The Hartree–Fock weight in triplet MgP⁺, from energy moments

MgP⁺ has a bond of 2.46 Å, with z pointing from Mg to P. Ĥ is the Coulomb Hamiltonian of 6 electrons (20 more are frozen) in 8 orbitals: 7σ² 8σ² 3π² of Hartree–Fock (ROHF) in cc-pVTZ, and the 4 virtual combinations closest to the ANO-RCC-MB space. Its rounded integrals define a finite-basis problem, not the continuum one. Energies are in mEh, with totals counted from E(ROHF) = −540.088 Eh. The spin-averaged Fock levels are 7σ −892 (86% on P), 8σ −526 (66% on P), 3π −334 (95% on P), 9σ −225 (82% on Mg), 4π −112 (95% on Mg) and 10σ 24 (70% on Mg). Percentages are uncertified weights of orbitals on atoms and, below, of vectors in excitations i → a of the ROHF determinant (only the largest are listed).

ψ is the lowest of 384 ³A₂ states (in C₂v), with energy E₀. Bound w = |⟨Φ|ψ⟩|², for the ROHF determinant Φ, from its Lanczos coefficients a_k (diagonal) and b_k, which encode its energy moments, and a sharp floor under the second level. Bounds are rounded outwards. Widths are taken from the printed bounds; other table entries, intermediate steps and diagnostics use unrounded values.

As exceptions, (V/D)², the share of the variance and the share of the slack come from the printed numbers.

The second ³A₂ level (84% 8σ → 9σ), rounded down, is β = 63. A verified Cholesky factorization of Ĥ − β plus a rank-one term proves that only ψ lies below it (this step needs the whole matrix, and is not timed below). So w is Φ's whole weight below 63. These are the heaviest excitations in ψ, each with the norm V and mean energy D of its part of ĤΦ, and the first-order weight (V/D)² (all uncertified):
excitation | coupling V | energy D | (V/D)² | weight in ψ
8σ → 9σ | 15 | 96 | 0.024 | 0.049
8σ² → 9σ² | 53 | 391 | 0.018 | 0.031
8σ² → 9σ 10σ | 36 | 530 | 0.0046 | 0.0088
8σ 3π → 9σ 4π | 39 | 561 | 0.0048 | 0.0060
7σ 8σ → 3π 4π | 34 | 665 | 0.0026 | 0.0024

Their V² make up 44% of the variance, b₁² = 126.60². With a₁ = 0, Cantelli's inequality gives w ≥ 63²/(63² + 126.60²) ≈ 0.198. Next, a₂ = 743.97, so the Ritz values are 371.985 ∓ √(371.985² + 126.60²) = −20.95 and 764.92. As E₀ is below the first, averaging (Ĥ − 764.92)² in Φ gives w ≤ (126.60² + 764.92²)/785.87² ≈ 0.974 (Gauss). For the other side, the pivots of the Lanczos matrix minus β start from d₁ = −63, with d₂ = 743.97 − 63 + 126.60²/63 = 935.4. Closing the chain with a* = β + b₂²/d₂ = 63 + 406.37²/935.4 = 239.5 makes β an eigenvalue, with the levels −62, 63 and 982.5 (Gauss–Radau) and the lowest eigenvector (1, −0.4899, 0.6602). No spectrum with these moments has less weight below β (Chebyshev–Markov–Stieltjes), so w ≥ 1/(1 + 0.4899² + 0.6602²) ≈ 0.596.

Repeating this for 10 steps (2 ms to find a_k and b_k), the lowest levels also enclose E₀ (Lehmann, Ritz). The last column uses the uncertified w = 0.8882:
k | a_k | b_k | d_k | a* | E₀ ≥ | E₀ ≤ | w ≥ | w ≤ | width/(1 − w)
1 | 0 | 127 | −63 | −191 | −254.4 | 0 | 0.198 | 1 | 7.2
2 | 744 | 406 | 935 | 240 | −62.1 | −20.9 | 0.596 | 0.974 | 3.4
3 | 1098 | 666 | 859 | 579 | −40.7 | −25.7 | 0.765 | 0.956 | 1.7
4 | 1715 | 1088 | 1136 | 1106 | −35.2 | −27.5 | 0.828 | 0.945 | 1.0
5 | 2252 | 1237 | 1146 | 1398 | −33.3 | −28.7 | 0.854 | 0.934 | 0.72
6 | 2693 | 1293 | 1295 | 1354 | −32.3 | −29.6 | 0.869 | 0.923 | 0.48
7 | 2443 | 1097 | 1089 | 1167 | −31.8 | −30.2 | 0.879 | 0.914 | 0.31
8 | 1957 | 898 | 790 | 1084 | −31.55 | −30.76 | 0.884 | 0.905 | 0.19
9 | 1771 | 900 | 688 | 1242 | −31.47 | −31.06 | 0.885 | 0.898 | 0.12
10 | 2170 | 1082 | 927 | 1326 | −31.43 | −31.21 | 0.8870 | 0.8938 | 0.061

At k = 3, 65% of the slack is in the lower bound, whose spectrum puts 0.21 at 63. The true second level has 0.057, and the heaviest excited levels have 0.057 at 63 (84% 8σ → 9σ), 0.014 at 179 (67% 3π → 4π) and 0.0046 at 692 (62% 8σ² → 10σ²), uncertified. Lowering β to 16 or −13 would leave w ≥ 0.458 or 0.057. Knowing E₀ = −31.38 would give Eckart's w ≥ 63/94.38 ≈ 0.667, and Gordon's w ≤ 1/(1 + (31.38/126.60)²) ≈ 0.943, and then [0.843, 0.920] at k = 2, [0.873, 0.907] at k = 3 and [0.881, 0.900] at k = 4.

Varying Mg–P, with new orbitals each time:
Mg–P | b₁ | a₂ | b₂ | β | w ≥ (Cantelli) | w at k = 2 | w later | heaviest excitation
2.10 Å | 122 | 850 | 436 | 83 | 0.317 | [0.717, 0.981] | [0.9301, 0.9333] at k = 10 | 2.8% 8σ → 9σ
2.46 Å | 127 | 744 | 406 | 63 | 0.198 | [0.596, 0.974] | [0.8876, 0.8914] at k = 11 | 4.9% 8σ → 9σ
2.90 Å | 130 | 623 | 372 | 38 | 0.078 | [0.407, 0.962] | [0.8042, 0.8091] at k = 12 | 8.9% 8σ → 9σ
3.30 Å | 132 | 552 | 349 | 19 | 0.020 | [0.251, 0.952] | [0.7152, 0.7189] at k = 13 | 14% 8σ → 9σ
3.90 Å | 133 | 499 | 324 | 0 | none | [0.113, 0.942] | [0.5692, 0.5735] at k = 14 | 25% 8σ → 9σ

So w falls at each step from 2.10 Å to 3.90 Å.